Grand potential of free fermions on a three-dimensional net with coordination 6 and 8 at T = 1

The infinite net has sites A, B and C in each cell (r₁,r₂,r₃). The bonds are A–A(0,0,1), A–B, A–B(0,1,0), A–B(0,1,−1), A–C, A–C(0,0,−1), A–C(0,1,−1), B–B(0,0,1), B–C(1,0,0), C–C(0,0,1) and their translates, where a bare letter means cell 0. Spinless fermions hop with the one-particle matrix h, whose elements are −1 on every bond, at zero chemical potential. With Boltzmann's constant 1, bound W = −T ln 2 − Ω, where Ω is the grand potential per site.

Bounds are rounded outwards (lower ones down, upper ones up), and the gaps between them come from the printed numbers.

Over h's eigenvalues ε, Ω = ⟨ε⟩/2 − T⟨ln 2cosh(ε/2T)⟩. So W is the mean of g(x) = ln cosh((1/2)√x) over the spectrum of x = h². As a sum of T ln(1 + x/ν²) over Matsubara frequencies ν, g has derivatives of alternating sign. The absolute entries of h map the site weights (4, 3, 3) to (26, 21, 21), at most 7 times as much, so x ≤ 49.

Summing the squares in a row of hᵏ gives the diagonal of h²ᵏ.
At A, h²: 8×1² = 8; h⁴: 8² + 18×2² + 8×1² = 144; h⁶: 2×21² + 6×17² + 12² + 10×6² + 4×5² + 6×4² + 20×3² + 14×2² + 8×1² = 3560; h⁸: 144² + 2×70² + 4×64² + 4×58² + 8×56² + 2×44² + 2×32² + 6×28² + 4×20² + 10×16² + 10×12² + 4×9² + 28×8² + 16×6² + 20×4² + 20×3² + 8×1² = 104888.
At B and C, h²: 6×1² = 6; h⁴: 6² + 11×2² + 14×1² = 94; h⁶: 3×17² + 2×15² + 13² + 8×6² + 2×5² + 3×4² + 26×3² + 16×2² + 8×1² = 2178.

For k = 0, 1, …, the moments mₖ = ⟨xᵏ⟩ begin 1, 20/3, 332/3, 7916/3, 230012/3, 7487180/3, 260981348/3, 9508613708/3. The means of (49 − x)xᵏ begin 127/3, 216, 2784, 52624, 1261136, 35296824.

A Gauss, Radau or Lobatto rule replaces the spectrum by a few weighted nodes with the same moments up to order K, fixing none, one or both ends of x's range as nodes. The others are the roots of a polynomial that is orthogonal under the weight which vanishes at those ends. The rule integrates a Hermite interpolant of g, whose remainder has one sign, so rules with a node at 0 give lower bounds and the others upper bounds.
K = 1: Lobatto gives (127/147) g(0) + (20/147) g(49), so W ≥ 0.382.
   Gauss gives g(20/3), so W ≤ 0.671.
K = 2: Radau gives (149/249) g(0) + (100/249) g(83/5), so W ≥ 0.546.
   Radau gives 0.9644 g(648/127) + 0.03564 g(49) ≈ 0.517 + 0.100, so W ≤ 0.617.
K = 3: Lobatto gives 0.5219 g(0) + 0.4641 g(116/9) + 0.01398 g(49) ≈ 0 + 0.524 + 0.039, so W ≥ 0.563.
   Gauss, from the roots of 149x² − 4277x + 12024, gives 0.843313 g(3.15896) + 0.156687 g(25.5457) ≈ 0.297 + 0.288, so W ≤ 0.585.
K = 4: Radau, from the roots of 501x² − 20543x + 142718, gives 0.4289 g(0) + 0.50218 g(8.8630) + 0.06894 g(32.14) ≈ 0 + 0.42438 + 0.14787, so W ≥ 0.5722.
   Radau, from the roots of 13350x² − 304951x + 678024, gives 0.777410 g(2.49616) + 0.215708 g(20.3466) + 0.006882 g(49) ≈ 0.22087 + 0.33934 + 0.01932, so W ≤ 0.5796.
K = 5: Lobatto, from the roots of 28251x² − 983595x + 5794666, gives 0.3927 g(0) + 0.5048 g(7.512) + 0.099055 g(27.304) + 0.003471 g(49) ≈ 0 + 0.3734 + 0.1907 + 0.0097, so W ≥ 0.5738.
   Gauss, from the roots of 91813x³ − 4729385x² + 53845432x − 77848176, gives 0.66698 g(1.6878) + 0.29321 g(14.039) + 0.039809 g(35.784) ≈ 0.1318 + 0.3529 + 0.0916, so W ≤ 0.5763.

Gaps are relative to the last row's midpoint, W ≈ 0.575, and some odd K are skipped.
K | W ≥ | W ≤ | gap/W
6 | 0.57487 | 0.57573 | 0.15%
7 | 0.57508 | 0.57540 | 0.056%
8 | 0.57520 | 0.57532 | 0.021%
10 | 0.575242 | 0.575259 | 0.0030%
12 | 0.5752487 | 0.5752510 | 0.00040%
14 | 0.57524958 | 0.57524992 | 5.9×10⁻⁵%
These rules and 14 exact moments took 0.4 s. The high-temperature series begins 5/6 − 83/144 + 1979/2160 − 977551/483840 ≈ −0.8473, with growing terms from the second on. At K = 8, knowing only x ≤ 98 gives W ≤ 0.57536, and having no ceiling W ≤ 0.57540, which multiply the gap by 1.3 and 1.7.

Now reverse the hopping's sign on the bonds A–C and B–B(0,0,1) and their translates.
At A, h²: 8×1² = 8; h⁴: 8² + 8×2² + 8×1² = 104; h⁶: 4×15² + 13² + 2×11² + 9² + 5×4² + 6×3² + 16×2² + 26×1² = 1616.
At B, h²: 6×1² = 6; h⁴: 6² + 2² + 14×1² = 54; h⁶: 2×11² + 2×9² + 2×7² + 11×2² + 36×1² = 582.
At C, h²: 6×1² = 6; h⁴: 6² + 7×2² + 14×1² = 78; h⁶: 2×15² + 3×13² + 9² + 6² + 16×3² + 10×2² + 20×1² = 1278.
The moments become 1, 20/3, 236/3, 3476/3, 19828, 1133300/3, …, first differing at m₂. With the same K for both models, it takes K = 3 to prove that this lowers Ω, by W ≥ 0.602 against the old bound, W ≤ 0.585.